Relaxation rate of a birth–death process with self-repressed production

A count n = 0, 1, 2, … rises by one at rate b(n) = 10/(n + 6) (self-repressed production) and falls by one at rate d(n) = 0.25n + 10n/(n² + 16) (decay + substrate-inhibited removal). Bound the generator's gap Δ, with no cut-off on n.

Bounds are rounded outwards (lower ones down, upper ones up), and the constant B in Hardy's inequality is rounded up. Percentages come from the printed bounds.

For any observable f, the differences f(n+1) − f(n) decay under a tridiagonal matrix whose row n is −d(n), a(n) = b(n) + d(n+1), −b(n+1). Constants drop out, so its lowest level is Δ. A positive trial vector with successive ratios v(n) gives Chen's Barta-type bound Δ ≥ inf κ(n), κ = a(n) − d(n)/v(n−1) − b(n+1)v(n).
With v = 1, κ = (n⁶ + 15n⁵ + 101n⁴ + 65n³ + 1834n² + 12800n + 49184)/[4(n + 7)(n + 6)(n² + 2n + 17)(n² + 16)], and runs 1.08, 0.840, 53/90, 37/90, 0.310, 0.260, 37/156, 83/364, 0.225, 0.226, 0.228, …. Its least value is at n = 8, so Δ ≥ 0.225.
With v = 4/3, κ = (3n⁷ + 57n⁶ + 443n⁵ + 3367n⁴ + 10002n³ + 36448n² + 199312n + 329088)/[48(n + 7)(n + 6)(n² + 2n + 17)(n² + 16)], and runs 0.600, 0.633, 0.594, 407/720, 0.570, 0.600, …. Its least value is at n = 3, so Δ ≥ 407/720.

From π(n+1)/π(n) = b(n)/d(n+1), the equilibrium π runs 0.142, 0.282, 0.268, 0.172, 0.085, 0.034, 0.012, 0.0035, …, with median 2. Hardy's inequality gives Δ ≥ 1/(4B), where B is the largest product of a tail's probability and the resistance Σ1/(πb) between it and the median. From the unrounded π, the largest on each side are 0.424 × 2.48 for n ≤ 1 and 0.136 × 8.21 for n ≥ 4. So Δ ≥ 1/(4 × 1.12) ≥ 0.223.

To force κ ≥ x, take p(n) = b(n+1)v(n) from the pivots p(n) = a(n) − x − b(n)d(n)/p(n−1). Long values of b, d and a are shown to five digits, but used unrounded:
n | b | d | a | p at x = 0.59, rounded down | at 0.6, up
0 | 5/3 | 0 | 511/204 | 1.914 | 1.905
1 | 10/7 | 57/68 | 41/14 | 1.712 | 1.7
2 | 1.25 | 1.5 | 3.2 | 1.514 | 1.498
3 | 10/9 | 1.95 | 121/36 | 1.34 | 1.315
4 | 1 | 2.25 | 569/164 | 1.2 | 1.159
5 | 10/11 | 405/164 | 1019/286 | 1.102 | 1.026
6 | 5/6 | 69/26 | 571/156 | 1.063 | 0.9048
7 | 10/13 | 147/52 | 49/13 | – | 0.7659
8 | 5/7 | 3 | 3.8921 | – | 0.4943
9 | 2/3 | 1233/388 | 701/174 | – | −0.8572
As p(6) ≥ (4/3)b(7), continue with v = 4/3. Then κ(7 + j) − 0.59 ≥ (75j⁷ + 4392j⁶ + 107744j⁵ + 1455962j⁴ + 11663061j³ + 54169326j² + 130673840j + 121128800)/[1200(j + 13)(j + 14)(j² + 14j + 65)(j² + 16j + 80)] ≥ 0, so Δ ≥ 0.59. The pivot −0.8572 shows that a finite block has a level at or below 0.6, so Δ ≤ 0.6.

The same two tests, with x optimized:
pivots kept | tail v | Δ ≥ | Δ ≤ | width over the best upper bound | seconds
2 | 11/8 | 0.567 | 1.61 | 174% | 0.3
4 | 11/8 | 0.577 | 0.886 | 52% | 0.3
6 | 9/7 | 0.5942 | 0.668 | 12% | 0.3
8 | 11/9 | 0.59742 | 0.610 | 2.1% | 0.3
10 | 7/6 | 0.597847 | 0.5990 | 0.19% | 0.3
12 | 8/7 | 0.597860 | 0.597917 | 0.0095% | 0.3
14 | 10/9 | 0.597861 | 0.597864 | <0.001% | 0.3

So 0.597861 ≤ Δ ≤ 0.597864, a width of under 0.001% of the upper bound. Hardy reaches 37% of that bound, and v = 4/3 reaches 95%. The test function n has ⟨b⟩/Var n ≈ 1.30/1.99, about 1.09 times that bound (uncertified).